Testing a local energy checked on a grid for a three-term power-law potential in five dimensions

(a) A particle in five dimensions has H = −∇² + V with V = r⁴/2 + r³/4 − 4/r (ħ²/2m = 1). E₀ is its lowest energy with angular momentum ℓ = 1. Writing ψ = rYf(r), with Y a spherical harmonic, makes f a radial function in 7 dimensions, with ∇²f = f″ + 6f′/r and weight r⁶. Let C be the least value of Hξ/ξ at r = 1/2, 1 and 2, where ξ > 0 stands for f and has −ξ′/ξ = r²/3 + 7/3. Prove or refute the claim E₀ ≥ C.
(b) As in (a), with V = 4r⁴ + r³/4 − 4/r and −ξ′/ξ = 2r² + 4/3.
(c) As in (a), with V = 9r⁴ + r³/4 − 4/r and −ξ′/ξ = 2r² + 2.

Bounds are rounded outwards (lower ones down, upper ones up), and in the proof C is rounded towards E₀. Gaps and percentages come from the rounded numbers as printed.

(a) The local energy is r⁴/2 + r³/4 − 4/r + (8r/3 + 14/r) − (r⁴/9 + 14r²/9 + 49/9) = 7r⁴/18 + r³/4 − 14r²/9 + 8r/3 − 49/9 + 10/r, with the values
  r = 1/2: 7/288 + 1/32 − 7/18 + 4/3 − 49/9 + 20 = 140/9
  r = 1: 7/18 + 1/4 − 14/9 + 8/3 − 49/9 + 10 = 227/36
  r = 2: 56/9 + 2 − 56/9 + 16/3 − 49/9 + 5 = 62/9
so C = 227/36 > 6.305. But at r = 3/2 it is 63/32 + 27/32 − 7/2 + 4 − 49/9 + 20/3 = 653/144, which is lower, so Barta's inequality with ξ does not give C.

The state f = e^(−a²r²/2) has ⟨rⁿ⁺²⟩/⟨rⁿ⟩ = (n + 7)/(2a²) and ⟨r⟩ = 16/(5√π·a), and kinetic energy 7a²/2. So ⟨H⟩ = 7a²/2 + 63/(8a⁴) + 16/(5√π·a³) − 64a/(15√π), which has a minimum near a = 1.40, and a = 7/5 gives E₀ ≤ 343/50 + 5625/2744 + 400/(343√π) − 448/(75√π) < 6.198. That is less than C, so the claim is false.

A valid lower bound. For real W(r), integrating ‖f′ + Wf‖² by parts gives H = A†A + U, with A = d/dr + W and U = V + div W − W², where div W = W′ + 6W/r (it is enough to treat f that vanish near r = 0). As A†A ≥ 0, E₀ ≥ inf U, and a number lies under U if the difference can be written with no negative term. With W = br² + a, U = (1/2 − b²)r⁴ + r³/4 − 2abr² + 8br − a² + (6a − 4)/r, and inf U is largest near a = 1.27 and b = 0.707. For W = 7r²/10 + 13/10,
  div W = 28r/5 + 39/(5r) and W² = 49r⁴/100 + 91r²/50 + 169/100
  U = r⁴/100 + r³/4 − 91r²/50 + 28r/5 − 169/100 + 19/(5r)
  r(U − 6) = r⁵/100 + r⁴/4 − 91r³/50 + 28r²/5 − 769r/100 + 19/5 = (r − 4/3)²[(r − 3)²(r/100 + 127/600) + r²/8 + 2r/25 + 279/1280] + (8959/172800)(r − 12/17)² ≥ 0
so E₀ ≥ 6.

So 6.000 ≤ E₀ ≤ 6.198, a gap of 2.9% of the kinetic energy (6.80). Numerically (uncertified) E₀ ≈ 6.1854. On the same scale the lower bound misses it by 2.7%, and the upper by 0.19%. C ≈ 6.3056 lies above the numerical E₀ by 1.8% of that scale.

(b) The local energy is 4r⁴ + r³/4 − 4/r + (16r + 8/r) − (4r⁴ + 16r²/3 + 16/9) = r³/4 − 16r²/3 + 16r − 16/9 + 4/r, with the values
  r = 1/2: 1/32 − 4/3 + 8 − 16/9 + 8 = 3721/288
  r = 1: 1/4 − 16/3 + 16 − 16/9 + 4 = 473/36
  r = 2: 2 − 64/3 + 32 − 16/9 + 2 = 116/9
so C = 116/9 < 12.889. But at r = 5 it is 125/4 − 400/3 + 80 − 16/9 + 4/5 = −4151/180, which is lower, so Barta's inequality with ξ does not give C.

With W = kr² + br + a, U = (4 − k²)r⁴ + (1/4 − 2bk)r³ − (2ak + b²)r² + (8k − 2ab)r + 7b − a² + (6a − 4)/r, and inf U is largest near a = 1.02, b = 0.785 and k = 1.62. For W = 49r²/30 + 23r/30 + 31/30,
  div W = 196r/15 + 161/30 + 31/(5r) and W² = 2401r⁴/900 + 1127r³/450 + 1189r²/300 + 713r/450 + 961/900
  U = 1199r⁴/900 − 2029r³/900 − 1189r²/300 + 5167r/450 + 3869/900 + 11/(5r)
  r(U − 653/50) = 1199r⁵/900 − 2029r⁴/900 − 1189r³/300 + 5167r²/450 − 1577r/180 + 11/5 = (r − 5/4)²[(r − 3/4)²(1199r/900 + 967/900) + 2(r − 5/8)² + 11r/1440 + 179/8000] + 37r²/6000 + 41r/76800 ≥ 0
so E₀ ≥ 653/50 = 13.06. That exceeds C, so the claim is true here.

Upper bound. The mean energy of any trial state is at least E₀. The state f = e^(−a²r²/2) has ⟨rⁿ⁺²⟩/⟨rⁿ⟩ = (n + 7)/(2a²) and ⟨r⟩ = 16/(5√π·a), and kinetic energy 7a²/2. So ⟨H⟩ = 7a²/2 + 63/a⁴ + 16/(5√π·a³) − 64a/(15√π), which has a minimum near a = 1.89, and a = 15/8 gives E₀ ≤ 1575/128 + 28672/5625 + 8192/(16875√π) − 8/√π < 13.163.

So 13.060 ≤ E₀ ≤ 13.163, a gap of 0.83% of the kinetic energy (12.4). Numerically (uncertified) E₀ ≈ 13.1141. On the same scale the lower bound misses it by 0.44%, and the upper by 0.39%. C ≈ 12.8889 lies below the numerical E₀ by 1.8% of that scale.

(c) The local energy is 9r⁴ + r³/4 − 4/r + (16r + 12/r) − (4r⁴ + 8r² + 4) = 5r⁴ + r³/4 − 8r² + 16r − 4 + 8/r, with the values
  r = 1/2: 5/16 + 1/32 − 2 + 8 − 4 + 16 = 587/32
  r = 1: 5 + 1/4 − 8 + 16 − 4 + 8 = 69/4
  r = 2: 80 + 2 − 32 + 32 − 4 + 4 = 82
so C = 69/4 = 17.25. But at r = 2/3 it is 80/81 + 2/27 − 32/9 + 32/3 − 4 + 12 = 1310/81, which is lower, so Barta's inequality with ξ does not give C.

With W = br² + a, U = (9 − b²)r⁴ + r³/4 − 2abr² + 8br − a² + (6a − 4)/r, and inf U is largest near a = 1.65 and b = 2.92. For W = 35r²/12 + 5/3,
  div W = 70r/3 + 10/r and W² = 1225r⁴/144 + 175r²/18 + 25/9
  U = 71r⁴/144 + r³/4 − 175r²/18 + 70r/3 − 25/9 + 6/r
  r(U − 87/5) = 71r⁵/144 + r⁴/4 − 175r³/18 + 70r²/3 − 908r/45 + 6 = (r − 4/5)²[(r − 2)²(71r/144 + 91/90) + 2(r − 8/5)² + 29r/300 + 116/1125] + 4r/375 + 1934/28125 ≥ 0
so E₀ ≥ 87/5 = 17.4. That exceeds C, so the claim is true here.

Upper bound. The state f = e^(−a²r²/2) has ⟨rⁿ⁺²⟩/⟨rⁿ⟩ = (n + 7)/(2a²) and ⟨r⟩ = 16/(5√π·a), and kinetic energy 7a²/2. So ⟨H⟩ = 7a²/2 + 567/(4a⁴) + 16/(5√π·a³) − 64a/(15√π), which has a minimum near a = 2.15, and a = 13/6 gives E₀ ≤ 1183/72 + 183708/28561 + 3456/(10985√π) − 416/(45√π) < 17.83.

So 17.40 ≤ E₀ ≤ 17.83, a gap of 2.7% of the kinetic energy (16.1). Numerically (uncertified) E₀ ≈ 17.752. On the same scale the lower bound misses it by 2.2%, and the upper by 0.48%. C = 17.25 lies below the numerical E₀ by 3.1% of that scale.